Torsional levels of 4-fluorophenol

Let φ be the C–C–O–H dihedral angle of 4-fluorophenol (SMILES Oc1ccc(F)cc1). In cm⁻¹, on 2π-periodic functions,

H = −F d²/dφ² + V, F = 21.1, V = 512 − 533 cos 2φ + 21 cos 4φ.

V was fitted to MP2/def2-TZVP energies along a relaxed scan (rms error 0.9 cm⁻¹), and F to the inverse reduced moment of inertia; the rounded numbers define H. Let E₀ < E₁ < … be the levels whose states are even in φ and have period π. Bound the ground level E₀ and the spacings above it, and find what they prove about the shape of 4-fluorophenol. All claims are about this model, not about experiment.

Bounds, including derived ones, the tabulated min U and any figure marked "at least", are rounded outwards (lower ones down, upper ones up). Percentages come from the printed numbers.

Between 0° and 90°, V peaks at 90° (1066.0). The well at 0° has V = 0.00 and V″ = 1796.0, so its harmonic quantum is √(2·21.1·1796.0) = 275.30 and its harmonic ground level 137.65.

For any S(φ), Barta's inequality with exp S gives E₀ ≥ min U, where U = V − 21.1(S″ + S′²). A cosine series S makes U a polynomial in cos 2φ, whose minimum is checked by Sturm's theorem.

S = 1.5 cos 2φ gives U ≈ 417.1 − 406.4 cos 2φ + 116.0 cos 4φ, with the minimum 123.0 at 14°.

S = 2.045 cos 2φ − 0.1173 cos 4φ gives a U with the minima 133.00 at 0° and 132.98 at 26°.

S = 2.2787 cos 2φ − 0.20897 cos 4φ + 0.0167 cos 6φ gives a U with the minima 134.338 at 11° and 134.342 at 35°.

cosines in S | best min U found | distance to the upper bound 134.779888, relative to the zero-point energy 135 | time
1 | 123.0 | 8.7% | 80 ms
2 | 132.9 | 1.4% | 100 ms
3 | 134.33 | 0.33% | 200 ms
4 | 134.63 | 0.11% | 200 ms
6 | 134.752 | 0.021% | 300 ms
8 | 134.7715 | 0.0062% | 500 ms
12 | 134.7783 | 0.0012% | 1.4 s

Excited levels need another argument. Keep cos mφ for even m ≤ M. Within the omitted waves H ≥ 21.1m², and only the first 2 of them couple back, so a finite matrix bounds every level from below. That floor passes E₁ only from m ≈ √(641.5/21.1) = 5.5. The upper ends are Ritz values, and the results after this table use M = 14.

M | E₀ | E₁ | time
6 | [134.74, 134.87] | [637.3, 646.8] | 5 ms
8 | [134.77969, 134.78061] | [641.43, 641.59] | 6 ms
10 | [134.779887, 134.779890] | [641.47195, 641.47265] | 7 ms
12 | [134.779887, 134.779888] | [641.472077, 641.472079] | 6 ms
14 | [134.779887, 134.779888] | [641.472077, 641.472078] | 7 ms

In this table Barta's bound with 4 cosines is passed at M = 6. The lowest harmonic level, 137.65, is too high by at least 2.8.

With E₁ in [641.472077, 641.472078], the spacing E₁ − E₀ is 506.69 to 506.70. The same truncation works in the other sectors, where the bounds are subtracted before rounding. Among sin mφ with even m, the lowest level is 262.52 to 262.53 above E₀. Among cos mφ with odd m, the lowest level is 0.0027939 to 0.0027940 above E₀. Among sin mφ with odd m, the lowest level is 262.41 to 262.42 above E₀. E₀ is about 931.2 below the lowest peak, at 90°.

Gaps and ratios use the printed bounds unless stated. Intermediate decimals and uncertified values are each rounded from full precision.